A quantum dot of 18 unit cubes in three layers

Layer 1:
· · A · ·
· B · · ·
C D E F ·
· G · · ·

Layer 2:
· · H · ·
· · I · ·
J K L M N
· O P Q ·

Layer 3:
· · R · ·
· · · · ·
· · · · ·
· · · · ·

Layers are stacked along z, with x to the right and y up the page. Bound the lowest eigenvalue λ of the continuum −∇² in the union of A to R, with ψ = 0 on its surface. How much does λ rise when one cube is removed?

Bounds, including those on each rise, are rounded outwards (lower ones down, upper ones up). Gaps and rises come from the printed bounds.

Enlarging the dot lowers λ, so the enclosing 5×4×3 box gives λ ≥ π²(1/25 + 1/16 + 1/9) ≥ 2.108. The ball of the same volume 18, with a radius just under 1.6258, lies lower too (Faber–Krahn), so λ ≥ π²/1.6258² ≥ 3.733. Along a wall-to-wall chord of length ℓ, the kinetic energy is at least π²/ℓ² per unit probability. Summed over the axis-parallel chords through a point, 1/ℓ² is 1/25 + 1/16 + 1/4 = 141/400 in L; 1/16 + 1/9 + 1/4 = 61/144 in D; 1/25 + 1/4 + 1/4 = 27/50 in K and M; 1/9 + 1/4 + 1/4 = 11/18 in O; 1/16 + 1/9 + 1 = 169/144 in H and P; 1/25 + 1/4 + 1 = 129/100 in J; and no less in A, B, C, E, F, G, I, N, Q and R. So λ ≥ 141π²/400 ≥ 3.479.

A plane section, which costs at least its own lowest level (certified separately), can replace two of the chords. Each cube then pays for its section and for the chord normal to it.

normal | sections and their lower bounds | a cheapest cube | λ ≥
x | BDGKO 4.69; AEHILPR 7.74; FMQ 9.58; CJ 12.33; N 19.73 | K: 4.69 + π²/25 | 5.08
y | CDEFJKLMN 3.05; GOPQ 9.35; AHR 10.96; B, I 19.73 | L: 3.05 + π²/16 | 3.66
z | HIJKLMNOPQ 3.14; BCDEFG 6.52; A, R 19.73 | H: 3.14 + π²/9 | 4.23

The inscribed 4×1×2 box CDEFJKLM gives λ ≤ 21π²/16 ≤ 12.96. A better trial state mixes the normalized ground states of four boxes, each extended by zero: u₁ on CDEFJKLM (4×1×2, level 12.96), u₂ on KLMOPQ (3×2×1, level 13.44), u₃ on DGKO (1×2×2, level 14.81) and u₄ on JKLMN (5×1×1, level 20.14). Where they overlap, (∫uᵢuⱼ, ∫∇uᵢ·∇uⱼ) is (0.321, 1.79) for u₁u₂; (0.347, 1.94) for u₁u₃; (0.559, 7.10) for u₁u₄; (0.214, 1.30) for u₂u₃; (0.544, 6.92) for u₂u₄; (0.165, 0.876) for u₃u₄. These are rounded to the safe side, and ψ = 10u₁ + 8u₂ + 5u₃ − 2u₄ has ∫ψ² ≥ 253.112 and ∫|∇ψ|² ≤ 2668.41, so λ ≤ 10.55.

Hersch's method gives each shared face its own number p, and adds p∫ψ² over that face to the energy on one side and −p∫ψ² on the other, which changes nothing in total. Each cube then separates into intervals with these Robin coefficients at their ends (∞ at walls), and λ is at least the lowest cube's level. The table gives each interval's two coefficients and its ground state, with rounded constants and coordinates measured within the cube, and adds up the exact levels, each rounded down.

cube | x ends: ground state | y | z | level ≥
A | (∞, ∞): sin(πx) | (∞, ∞): sin(πy) | (∞, −3.4): sinh(3.39z) | 9.86 + 9.86 − 11.51 = 8.21
B | (∞, ∞): sin(πx) | (−3.4, ∞): sinh(3.39(1−y)) | (∞, ∞): sin(πz) | 9.86 − 11.51 + 9.86 = 8.21
C | (∞, −2.2): sinh(2.14x) | (∞, ∞): sin(πy) | (∞, 0.2): sin(1.69z) | −4.58 + 9.86 + 2.85 = 8.13
D | (2.2, 1.1): cos(1.57x − 0.95) | (1.6, 3.4): sin(1.81(1−y) + 0.49) | (∞, −0.1): sin(1.50z) | 2.44 + 3.26 + 2.26 = 7.96
E | (−1.1, 1): cosh(1.11(1−x) + 1.5) | (∞, ∞): sin(πy) | (∞, −1.2): sinh(0.790z) | −1.24 + 9.86 − 0.63 = 7.99
F | (−1, ∞): (1−x) | (∞, ∞): sin(πy) | (∞, −1.5): sinh(1.29z) | 9.86 − 1.66 = 8.20
G | (∞, ∞): sin(πx) | (∞, −1.6): sinh(1.43y) | (∞, −0.9): sin(0.542z) | 9.86 − 2.04 + 0.29 = 8.11
H | (∞, ∞): sin(πx) | (−2.5, ∞): sinh(2.46(1−y)) | (3.4, 3.4): sin(2.05z + 0.54) | 9.86 − 6.08 + 4.22 = 8.00
I | (∞, ∞): sin(πx) | (−3.4, 2.5): cosh(3.40(1−y) + 0.94) | (∞, ∞): sin(πz) | 9.86 − 11.57 + 9.86 = 8.15
J | (∞, −2): sinh(1.92x) | (∞, ∞): sin(πy) | (−0.2, ∞): sin(1.43(1−z)) | −3.67 + 9.86 + 2.05 = 8.24
K | (2, 0.1): sin(1.14x + 0.52) | (1, ∞): sin(2.03(1−y)) | (0.1, ∞): sin(1.63(1−z)) | 1.29 + 4.11 + 2.66 = 8.06
L | (−0.1, 1.3): cos(0.868x + 0.11) | (1.2, 3.4): sin(1.71(1−y) + 0.47) | (1.2, ∞): sin(2.09(1−z)) | 0.75 + 2.93 + 4.37 = 8.05
M | (−1.3, 3.4): sinh(1.19(1−x) + 0.37) | (1.7, ∞): sin(2.22(1−y)) | (1.5, ∞): sin(2.17(1−z)) | −1.42 + 4.94 + 4.72 = 8.24
N | (−3.4, ∞): sinh(3.39(1−x)) | (∞, ∞): sin(πy) | (∞, ∞): sin(πz) | −11.51 + 9.86 + 9.86 = 8.21
O | (∞, 1): sin(2.03x) | (∞, −1): y | (0.9, ∞): sin(1.99(1−z)) | 4.11 + 3.97 = 8.08
P | (−1, 0.8): cosh(1.03(1−x) + 1.0) | (∞, −1.2): sinh(0.790y) | (∞, ∞): sin(πz) | −1.07 − 0.63 + 9.86 = 8.16
Q | (−0.8, ∞): sin(0.759(1−x)) | (∞, −1.7): sinh(1.55y) | (∞, ∞): sin(πz) | 0.57 − 2.42 + 9.86 = 8.01
R | (∞, ∞): sin(πx) | (∞, ∞): sin(πy) | (−3.4, ∞): sinh(3.39(1−z)) | 9.86 + 9.86 − 11.51 = 8.21

Hence λ ≥ 7.96, set by D, which beats the planes' 5.08. Subdividing tightens this. Each row below uses the optimal p on its grid for the lower bound, and Rayleigh–Ritz with piecewise triquadratic functions for the upper one. Graded parts grow as 1:3:5 from both ends.

parts per side | numbers p | functions | lower | upper | gap/upper | time
1 | 23 | 47 | 8.07 | 9.37 | 14% | 10 ms
2 equal | 308 | 711 | 8.27 | 9.15 | 9.6% | 60 ms
4 equal | 2960 | 7343 | 8.61 | 9.05 | 4.9% | 0.9 s
4 graded | 2960 | 7343 | 8.73 | 9.02 | 3.2% | 0.9 s
6 graded | 10548 | 26807 | 8.85 | 9.00 | 1.7% | 7.9 s

Removing a cube can only raise λ. The same method encloses the new level, here for seven of the cubes, favouring the well-occupied ones, beside the (uncertified) probability that each held before. Rises are measured from [8.85, 9.00].

removed | probability | lower | upper | rise
D, which cuts off B | 21% | 10.52 | 10.81 | 16% to 23%
J | 1.7% | 9.12 | 9.43 | 1.3% to 6.6%
K | 25% | 11.12 | 11.40 | 23% to 29%
L, which cuts off AHIR | 20% | 10.75 | 11.08 | 19% to 26%
M, which cuts off N | 2.8% | 9.01 | 9.30 | 0.11% to 5.1%
O | 9.0% | 10.17 | 10.49 | 13% to 19%
P | 5.0% | 9.73 | 10.02 | 8.1% to 14%